Consistent marginals for the spin-1 Ising chain with a field along z and biquadratic exchange

Each site n ∈ ℤ has a spin Sₙ of length 1 (ħ = 1), and

H = Σₙ [−SˣₙSˣₙ₊₁ − 1.5 Sᶻₙ + 0.2 (Sₙ·Sₙ₊₁)²].

Bound the ground-state energy per site, e, by requiring a cluster's density matrix to look translation invariant.

Gaps and percentages come from the printed, rounded numbers, unless stated otherwise.

On S₁S₂S₃, sharing each term equally among its copies gives

K = −(1/2) (Sˣ₁Sˣ₂ + Sˣ₂Sˣ₃ + Sᶻ₁ + Sᶻ₂ + Sᶻ₃) + (1/10) [(S₁·S₂)² + (S₂·S₃)²],

whose translates add up to H. The sectors of K begin at −1.4605 for even parity of the number of steps down from all spins up and −1.317 for odd. So e ≥ −1.4605 (bounds are verified and rounded outwards). Averaged over translations, the true state has the same reduced density matrix (marginal) on S₁S₂ and S₂S₃, and minimizing ⟨K⟩ under that condition raises the bound to −1.4383. To see what matters, each row below requires one more operator to have the same mean on all its copies in the cluster. Each was picked for its gain and simplicity, from up to 13 tried at that step.

operator | copies' means in the previous optimal density matrix | e ≥ | part of the full gain so far
Sᶻₙ | 0.88, 0.78, 0.88 | −1.4410 | 88%
(Sˣₙ)² | 0.680, 0.647, 0.680 | −1.4383 | 100%

The multipliers of these conditions add terms that cancel between translates. Rounded, they give the certificate

K′ = −0.5 Sˣ₁Sˣ₂ − 0.5 Sˣ₂Sˣ₃ − 0.2 Sᶻ₁ − 1.1 Sᶻ₂ − 0.2 Sᶻ₃ + 0.1 (S₁·S₂)² + 0.1 (S₂·S₃)² + 0.1 (Sˣ₁)² − 0.2 (Sˣ₂)² + 0.1 (Sˣ₃)².

The sectors of K′ begin at −1.4387 for even parity and −1.358 for odd. So e ≥ −1.4387. The last row's −1.4383 uses the multipliers before rounding, in a separate certificate.

On S₁…S₄, equal shares give −1.4477, and equal marginals on S₁S₂S₃ and S₂S₃S₄ give −1.4228.

operator | copies' means in the previous optimal density matrix | e ≥ | part of the full gain so far | lost if only this row is dropped (from unrounded values)
Sᶻₙ | 0.90, 0.79, 0.79, 0.90 | −1.4296 | 73% | 8%
(Sᶻₙ)²(Sᶻₙ₊₁)² | 0.840, 0.796, 0.840 | −1.4234 | 98% | 6%
SˣₙSˣₙ₊₁ | 0.350, 0.345, 0.350 | −1.4232 | 98% | 0.5%

Rounded, the multipliers of these conditions give

K″ = −0.3 Sˣ₁Sˣ₂ − 0.4 Sˣ₂Sˣ₃ − 0.3 Sˣ₃Sˣ₄ − 0.2 Sᶻ₁ − 0.55 Sᶻ₂ − 0.55 Sᶻ₃ − 0.2 Sᶻ₄ + 0.1 (S₁·S₂)² + 0.1 (S₃·S₄)² + 0.1 (Sᶻ₁)²(Sᶻ₂)² − 0.2 (Sᶻ₂)²(Sᶻ₃)² + 0.1 (Sᶻ₃)²(Sᶻ₄)².

The sectors of K″ begin at −1.42351 for even parity and −1.394 for odd. So e ≥ −1.4236. The last row's −1.4232 uses the multipliers before rounding, and the full −1.4228 uses all the conditions, in separate certificates.

Matrix-product states of bond dimension χ give e ≤ −1.405 (χ = 2) and −1.4072 (χ = 4 to 32). The best product state found has −1.3625, so the correlation energy is about 0.0447. The table's three lower bounds impose no condition, equal means for the terms of H, and equal marginals. The gap from the third to −1.4072 is given relative to the correlation energy.

cluster | states | no condition | terms of H | marginals | gap | time
S₁S₂ | 9 | −1.487 | −1.487 | −1.487 | 179% | 0.3 s
S₁S₂S₃ | 27 | −1.4605 | −1.441 | −1.4383 | 70% | 0.03 s
S₁…S₄ | 81 | −1.4477 | −1.423 | −1.4228 | 35% | 0.07 s
S₁…S₅ | 243 | −1.440 | −1.41631 | −1.4161 | 20% | 2 s

Hence −1.4161 ≤ e ≤ −1.4072. The lower bound comes from the marginals on S₁…S₅, by a separate certificate that is not printed. On S₁…S₅, operators outside H close 2% of the gap left at −1.41631.

uncertified mean | optimum on 3 spins | on 5 | trial state
SˣₙSˣₙ₊₁ | 0.369 | 0.332 | 0.290
Sᶻₙ | 0.847 | 0.856 | 0.879
(Sₙ·Sₙ₊₁)² | 1.005 | 1.003 | 1.003
(Sˣₙ)² | 0.661 | 0.650 | 0.631

The optimum has entropy under 0.01 bits on S₁S₂S₃ but 0.57 on S₁S₂, a drop that no translation-invariant state can have. On S₁…S₅ the drop is 0.55 bits.

With coefficient g on O = (Sₙ·Sₙ₊₁)², equal marginals within S₁…S₄ and freshly optimized trial states with χ ≤ 16 give:

g | e ≥ | e ≤ | product state | gap | ⟨O⟩ at the optimum | in the trial state
0.1 | −1.524 | −1.507 | −1.463 | 39% | 1.004 | 1.004
0.2 | −1.4228 | −1.4072 | −1.3625 | 35% | 1.004 | 1.003
0.3 | −1.323 | −1.306 | −1.263 | 40% | 1.003 | 1.003
0.4 | −1.223 | −1.206 | −1.163 | 40% | 1.002 | 1.002
0.6 | −1.022 | −1.006 | −0.963 | 37% | 1.002 | 1.002